Temple and Schur bounds for Fe₄ as a sulfide-bridged chain

Sites 1, 4 are Fe³⁺ (s = 5/2); sites 2, 3 are Fe²⁺ (s = 2). H = Σ J Sᵢ·Sⱼ over 3 bonds (model values, cm⁻¹):
J = 180 on 1–2, 3–4
J = 100 on 2–3
Bound E(S), the lowest energy of total spin S, and find the ground state's spin.

Bounds are rounded outwards (lower ones down, upper ones up), and the squared elements w and the terms of Schur's sum are rounded up. Errors and differences come from the printed numbers.

With S(…) summing spins, H is H₀ = 180 S₁·S₂ + 180 S₃·S₄ plus V = 100 S₂·S₃. If S(1,2) and S(3,4) have spins a and b, H₀ has Kambe's levels ε = 90 a(a+1) + 90 b(b+1) − 2655. Also 100 S₂·S₃ ≥ −100×2×(2 + 1) = −600.

By Weyl, a sector's nth level is at least its nth ε − 600; ρ is this bound for n = 2. Its first Kambe state has ⟨H⟩ = η ≥ E, where each bond of V adds J × projection factors × the dot product of the groups it joins. V's squared elements w to other states follow from 6j symbols, and only nonzero ones are listed. Temple gives E ≥ η − Σw/(ρ − η) if η < ρ. The Schur complement gives E ≥ L if L < ρ and Σ w/(ε − 600 − L) ≤ η − L.

S = 0, 5 multiplets: (a, b) = (1/2, 1/2) at ε = −2520, (3/2, 3/2) at −1980, (5/2, 5/2) at −1080, (7/2, 7/2) at 180, …
  η = −2520 + 100×(−4/3)×(−4/3)×(−3/4) = −7960/3, between −2653.4 and −2653.3, and ρ = −2580.
  To (3/2, 3/2) at −1980: w = 100²×98/9 < 108889
  Temple: E ≥ −2653.4 − 108889/73.3 ≥ −4139, worse than Weyl's −3120.
  Schur: L = −2949 works, as 108889/369 ≤ 295.1 ≤ 295.6.

S = 1, 13 multiplets: (a, b) = (1/2, 1/2) at ε = −2520, (1/2, 3/2) at −2250, (3/2, 1/2) at −2250, (3/2, 3/2) at −1980, …
  η = −2520 + 100×(−4/3)×(−4/3)×(1/4) = −22280/9, between −2475.56 and −2475.55, and ρ = −2850.
  To (1/2, 3/2) at −2250: w = 100²×224/81 < 27655
  To (3/2, 1/2) at −2250: w = 100²×224/81 < 27655
  To (3/2, 3/2) at −1980: w = 100²×490/81 < 60494
  Temple fails, as η ≥ ρ.
  Schur: L = −2997 works, as 27655/147 + 27655/147 + 60494/417 ≤ 188.13 + 188.13 + 145.07 = 521.33 ≤ 521.44.

S = 2, 18 multiplets: (a, b) = (1/2, 3/2) at ε = −2250, (3/2, 1/2) at −2250, (3/2, 3/2) at −1980, (1/2, 5/2) at −1800, …
  η = −2250 + 100×(−4/3)×(2/15)×(3/4) = −6790/3, between −2263.4 and −2263.3. The lowest ε is degenerate, so Weyl's E ≥ −2850 stands.

S = 3, 20 multiplets: (a, b) = (3/2, 3/2) at ε = −1980, (1/2, 5/2) at −1800, (5/2, 1/2) at −1800, (3/2, 5/2) at −1530, …
  η = −1980 + 100×(2/15)×(2/15)×(9/4) = −1976, and ρ = −2400.
  To (1/2, 5/2) at −1800: w = 100²×28/5 = 56000
  To (5/2, 1/2) at −1800: w = 100²×28/5 = 56000
  To (3/2, 5/2) at −1530: w = 100²×64/625 = 1024
  To (5/2, 3/2) at −1530: w = 100²×64/625 = 1024
  To (5/2, 5/2) at −1080: w = 100²×1296/625 = 20736
  Temple fails, as η ≥ ρ.
  Schur: L = −2591 works, as 56000/191 + 56000/191 + 1024/461 + 1024/461 + 20736/911 ≤ 293.2 + 293.2 + 2.3 + 2.3 + 22.8 = 613.8 ≤ 615. Weyl's −2580 is better.

Diagonalization certifies −2797.276 ≤ E(0) ≤ −2797.275. Errors from that upper end, relative to η − E ≈ −2653.3 + 2797.275 = 143.975, with Schur and Ritz keeping the lowest Kambe states exactly:
  Weyl: ≥ −3120 (224%)
  Temple: ≥ −4139 (932%)
  1 state: ≥ −2949 (105%), ≤ −2653.3 (100%)
  2 states: ≥ −2801.1 (2.7%), ≤ −2789.0 (5.7%)
  3 states: ≥ −2797.290 (0.010%), ≤ −2797.177 (0.068%)
Second-order perturbation theory, −2653.3 − 108889/540 ≈ −2855, is too low by 40% of η − E.

For other spins Weyl gives E(4) ≥ −2130 from (3/2, 5/2), E(5) ≥ −1680 from (5/2, 5/2), E(6) ≥ −1050 from (5/2, 7/2), and no less for the rest. That leaves S = 0, 1 and 2 open. With every sector diagonalized, E(0) ≤ −2797.275 and any other spin has E ≥ −2734.7, so 0 is lowest, by at least 62.575 cm⁻¹.